The second gap of the optical superlattice −5 cos 2x − 10 cos 4x − 5 cos 8x

An atom on the infinite line has H = −d²/dx² + V with V = −5 cos 2x − 10 cos 4x − 5 cos 8x, of period π, in recoil units. Bound the gap between bands 2 and 3.

Bounds are rounded outwards (lower ones down, upper ones up). Percentages, and bounds on the gap for this V, come from the printed numbers.

V is even, so by Floquet theory gap n lies between the levels aₙ and bₙ that grow out of cos nx and sin nx. Here they are a₂ and b₂, of period π. Adding the amplitudes gives V ≥ v = −20.

a₂ is the second level among 1, cos 2x, cos 4x, …, where
V × 1 = −5 cos 2x − 10 cos 4x − 5 cos 8x
V cos 2x = −2.5 − 5 cos 2x − 2.5 cos 4x − 7.5 cos 6x − 2.5 cos 10x
V cos 4x = −5 − 2.5 cos 2x − 2.5 cos 4x − 2.5 cos 6x − 5 cos 8x − 2.5 cos 12x
V cos 6x = −7.5 cos 2x − 2.5 cos 4x − 2.5 cos 8x − 5 cos 10x − 2.5 cos 14x
Twice the mean of f(H − E)g, for f and g up to cos 6x, is the matrix

  [−2E, −5, −10, 0]
  [−5, −1 − E, −2.5, −7.5]
  [−10, −2.5, 13.5 − E, −2.5]
  [0, −7.5, −2.5, 36 − E]

At E = 1.55 its pivots in Gaussian elimination (exact in sign) are −3.10, 5.51, 10.5 and −0.185. As two are negative, min–max gives a₂ < 1.55. On the omitted waves H − E ≥ q² + v − E, where q ≥ 8 is the wave number. So the Schur complement is at least the matrix minus Σ uuᵀ/(q² + v − E), with u each wave's column of couplings. For the lower bound take E = 1.25:

omitted | u | denominator
cos 8x | (−5, 0, −5, −2.5) | 64 − 20 − 1.25 = 42.75
cos 10x | (0, −2.5, 0, −5) | 100 − 20 − 1.25 = 78.75
cos 12x | (0, 0, −2.5, 0) | 144 − 20 − 1.25 = 122.75
cos 14x | (0, 0, 0, −2.5) | 196 − 20 − 1.25 = 174.75

The entries that change are
(1, 1): −2.5 − 25/42.75 ≈ −3.08480
(1, 3): −10 − 25/42.75 ≈ −10.58480
(1, 4): 0 − 12.5/42.75 ≈ −0.29240
(2, 2): −2.25 − 6.25/78.75 ≈ −2.32937
(2, 4): −7.5 − 12.5/78.75 ≈ −7.65873
(3, 3): 12.25 − 25/42.75 − 6.25/122.75 ≈ 11.61429
(3, 4): −2.5 − 12.5/42.75 ≈ −2.79240
(4, 4): 34.75 − 6.25/42.75 − 25/78.75 − 6.25/174.75 ≈ 34.25058

The pivots become −3.08, 5.77, 10.7 and 0.149. As only one is negative, a₂ ≥ 1.25.

b₂ is the lowest level among sin 2x, sin 4x, sin 6x, …, where
V sin 2x = 5 sin 2x − 2.5 sin 4x − 2.5 sin 6x − 2.5 sin 10x
V sin 4x = −2.5 sin 2x + 2.5 sin 4x − 2.5 sin 6x − 5 sin 8x − 2.5 sin 12x
V sin 6x = −2.5 sin 2x − 2.5 sin 4x − 2.5 sin 8x − 5 sin 10x − 2.5 sin 14x
V sin 8x = −5 sin 4x − 2.5 sin 6x − 2.5 sin 10x − 5 sin 12x − 2.5 sin 16x
Up to sin 8x the matrix is

  [9 − E, −2.5, −2.5, 0]
  [−2.5, 18.5 − E, −2.5, −5]
  [−2.5, −2.5, 36 − E, −2.5]
  [0, −5, −2.5, 64 − E]

At E = 8.01 its pivots are 0.990, 4.18, 3.08 and −5.26. As one is negative, b₂ < 8.01. For the lower bound take E = 7.87:

omitted | u | denominator
sin 10x | (−2.5, 0, −5, −2.5) | 100 − 20 − 7.87 = 72.13
sin 12x | (0, −2.5, 0, −5) | 144 − 20 − 7.87 = 116.13
sin 14x | (0, 0, −2.5, 0) | 196 − 20 − 7.87 = 168.13
sin 16x | (0, 0, 0, −2.5) | 256 − 20 − 7.87 = 228.13

The entries that change are
(1, 1): 1.13 − 6.25/72.13 ≈ 1.04335
(1, 3): −2.5 − 12.5/72.13 ≈ −2.67330
(1, 4): 0 − 6.25/72.13 ≈ −0.08665
(2, 2): 10.63 − 6.25/116.13 ≈ 10.57618
(2, 4): −5 − 12.5/116.13 ≈ −5.10764
(3, 3): 28.13 − 25/72.13 − 6.25/168.13 ≈ 27.74623
(3, 4): −2.5 − 12.5/72.13 ≈ −2.67330
(4, 4): 56.13 − 6.25/72.13 − 25/116.13 − 6.25/228.13 ≈ 55.80068

The pivots become 1.04, 4.59, 3.60 and 1.14. As none is negative, b₂ ≥ 7.87.

So 6.32 ≤ b₂ − a₂ ≤ 6.76. With other numbers of waves in each sector:

waves | a₂ | b₂ | uncertainty/gap | time
2 | [−4.1, 3.1] | [7.1, 8.4] | 130% | 2 ms
3 | [0.4, 2.4] | [7.85, 8.06] | 34% | 2 ms
4 | [1.25, 1.55] | [7.87, 8.01] | 6.7% | 2 ms
5 | [1.324, 1.403] | [7.8972, 7.9058] | 1.3% | 2 ms
6 | [1.3389, 1.3445] | [7.8982, 7.8997] | 0.11% | 3 ms
7 | [1.3395, 1.3409] | [7.898365, 7.898460] | 0.023% | 3 ms
8 | [1.339689, 1.339788] | [7.898369, 7.898404] | 0.0020% | 2 ms
9 | [1.339696, 1.339714] | [7.8983718, 7.8983731] | 0.00029% | 2 ms

The gap therefore lies in [6.5586578, 6.5586771].

Perturbatively, a₂ − b₂ is about twice the amplitude for scattering from wave number −2 to 2. Keeping only forward steps:
−2 → 0 → 2: (−2.5)×(−2.5)/4 ≈ 1.56
−2 → 2: −5
Twice their sum is about −6.88, which is 1.05 times the true value.

Changing one amplitude:

amplitude of cos 8x | a₂ − b₂
5 | [−3.38, −3.37]
0 | [−5.00, −4.99]
−2.5 | [−5.79, −5.78]
−5 | [−6.56, −6.55]
−10 | [−7.98, −7.97]
−15 | [−9.16, −9.15]